Building a superpotential for the Gaussian well in four dimensions, one function at a time

In the continuum in four dimensions, H = −∇² + V(r) (ħ = 1, mass ½), with V(r) = −25e^(−r²). Bound the lowest level E with ℓ = 0 by factorizing H. Errors are relative to the binding energy.

Bounds are rounded outwards (lower ones down, upper ones up). Errors come from the printed numbers, unless stated otherwise.

For ℓ = 0 and any φ(r), let A = d/dr − 3/(2r) + φ. On reduced radial functions H = A†A + L, where L = V + φ′ + 3φ/r − φ², so E ≥ inf L (Barta), as A†A ≥ 0. If the solution of Au = 0 has a finite norm and energy, it gives the upper bound ⟨L⟩. Maximizing inf L is a convex problem. Of 27 candidate terms, each step adds the one that does best and can be rounded and proved in interval arithmetic, with near ties going to the shorter formula. A few of the others, picked by rank, are compared with it, using unrounded and uncertified optima. The tables give each step's bounds, L at a few radii, and the time to round and prove the lower bound. Errors are measured from the middle of the node count's interval.

1. Alone, r e^(−0.25r²) leaves an error of 3.1%. Using r e^(−0.5r) instead would make it 2.1 times as large, and using r/(1 + r²) instead would make it 5.7 times as large. With φ = 4.13r e^(−0.25r²), L = 16.52e^(−0.25r²) − 2.065r²e^(−0.25r²) − 17.0569r²e^(−0.5r²) − 25e^(−r²) ≥ −8.48, tightest at r ≈ 0 and 1.3.
2. Adding r/(1 + r²) removes 91% of the error. That gain would be 98% as large with r/√(1 + r²), 81% with 1/(2 + r) and 66% with 1/r. With φ = 3.84r e^(−0.25r²) + 0.361r/(1 + r²), L = 1.444/(1 + r²) − 0.852321r²/(1 + r²)² + 15.36e^(−0.25r²) − 1.92r²e^(−0.25r²) − 2.77248r²e^(−0.25r²)/(1 + r²) − 14.7456r²e^(−0.5r²) − 25e^(−r²) ≥ −8.247, tightest at r ≈ 0.50 and 1.1.
3. Adding r/(4 + r²) removes 16% of the error. That gain would be 97% as large with r/√(1 + r²), under 1% with 1/√r and under 1% with a constant. With φ = 3r e^(−0.25r²) + 0.42r/(1 + r²) + 3.185r/(4 + r²), L = 1.68/(1 + r²) + 12.74/(4 + r²) − 1.0164r²/(1 + r²)² − 2.6754r²/((1 + r²)(4 + r²)) − 16.514225r²/(4 + r²)² + 12e^(−0.25r²) − 1.5r²e^(−0.25r²) − 2.52r²e^(−0.25r²)/(1 + r²) − 19.11r²e^(−0.25r²)/(4 + r²) − 9r²e^(−0.5r²) − 25e^(−r²) ≥ −8.243, tightest at r ≈ 0.57 and 1.2.
4. Adding r e^(−r²) removes 78% of the error. That gain would be 67% as large with r/√(4 + r²). With φ = 1.8r e^(−0.25r²) − 0.2r/(1 + r²) + 8.638r/(4 + r²) + 0.4338r e^(−r²), φ′ = 0.9(2 − r²)e^(−0.25r²) + 0.2(1 + r)(r − 1)/(1 + r²)² − 8.638(2 + r)(r − 2)/(4 + r²)² + 0.4338(1 − 2r²)e^(−r²) and L ≥ −8.2271, tightest at r ≈ 0, 0.66 and 1.3.
5. Adding r e^(−4r²) removes 70% of the error. That gain would be 63% as large with r/√(0.25 + r²). With φ = 1.43r e^(−0.25r²) − 1.04r/(1 + r²) + 11.349r/(4 + r²) + 0.8856r e^(−r²) + 0.0817r e^(−4r²), φ′ = 0.715(2 − r²)e^(−0.25r²) + 1.04(1 + r)(r − 1)/(1 + r²)² − 11.349(2 + r)(r − 2)/(4 + r²)² + 0.8856(1 − 2r²)e^(−r²) + 0.0817(1 − 8r²)e^(−4r²) and L ≥ −8.224, tightest at r ≈ 0.42, 0.86 and 1.4.

A validated node count gives −8.2226549 < E < −8.2226548.
step | lower | error | upper | error | L(0.2) | L(0.43) | L(0.7) | L(1) | L(2) | time
1 | −8.48 | 3.1% | u ∉ L² | – | −8.41 | −8.25 | −8.14 | −8.28 | −6.65 | 10 ms
2 | −8.247 | 0.30% | u ∉ L² | – | −8.215 | −8.245 | −8.240 | −8.244 | −6.278 | 40 ms
3 | −8.243 | 0.25% | −8.2208 | 0.023% | −8.169 | −8.231 | −8.236 | −8.230 | −6.913 | 60 ms
4 | −8.2271 | 0.054% | −8.22245 | 0.0025% | −8.2246 | −8.2243 | −8.2268 | −8.2219 | −7.717 | 0.1 s
5 | −8.224 | 0.016% | −8.222602 | 0.00064% | −8.2228 | −8.2239 | −8.2236 | −8.2233 | −8.005 | 0.2 s

Refitting without one term multiplies the final unrounded error by 73 (r e^(−0.25r²)), 4.1 (r/(1 + r²)), 12 (r/(4 + r²)), 6.3 (r e^(−r²)) and 3.4 (r e^(−4r²)). At step 5 the dual optimum (uncertified), the lowest-energy distribution that these terms can't rule out, puts probabilities 0.405, 0.516 and 0.079 at r ≈ 0.434, 0.855 and 1.44. Its ⟨r⟩ ≈ 0.731 and ⟨V⟩ ≈ −14.8 compare with the true 0.729 and −14.9.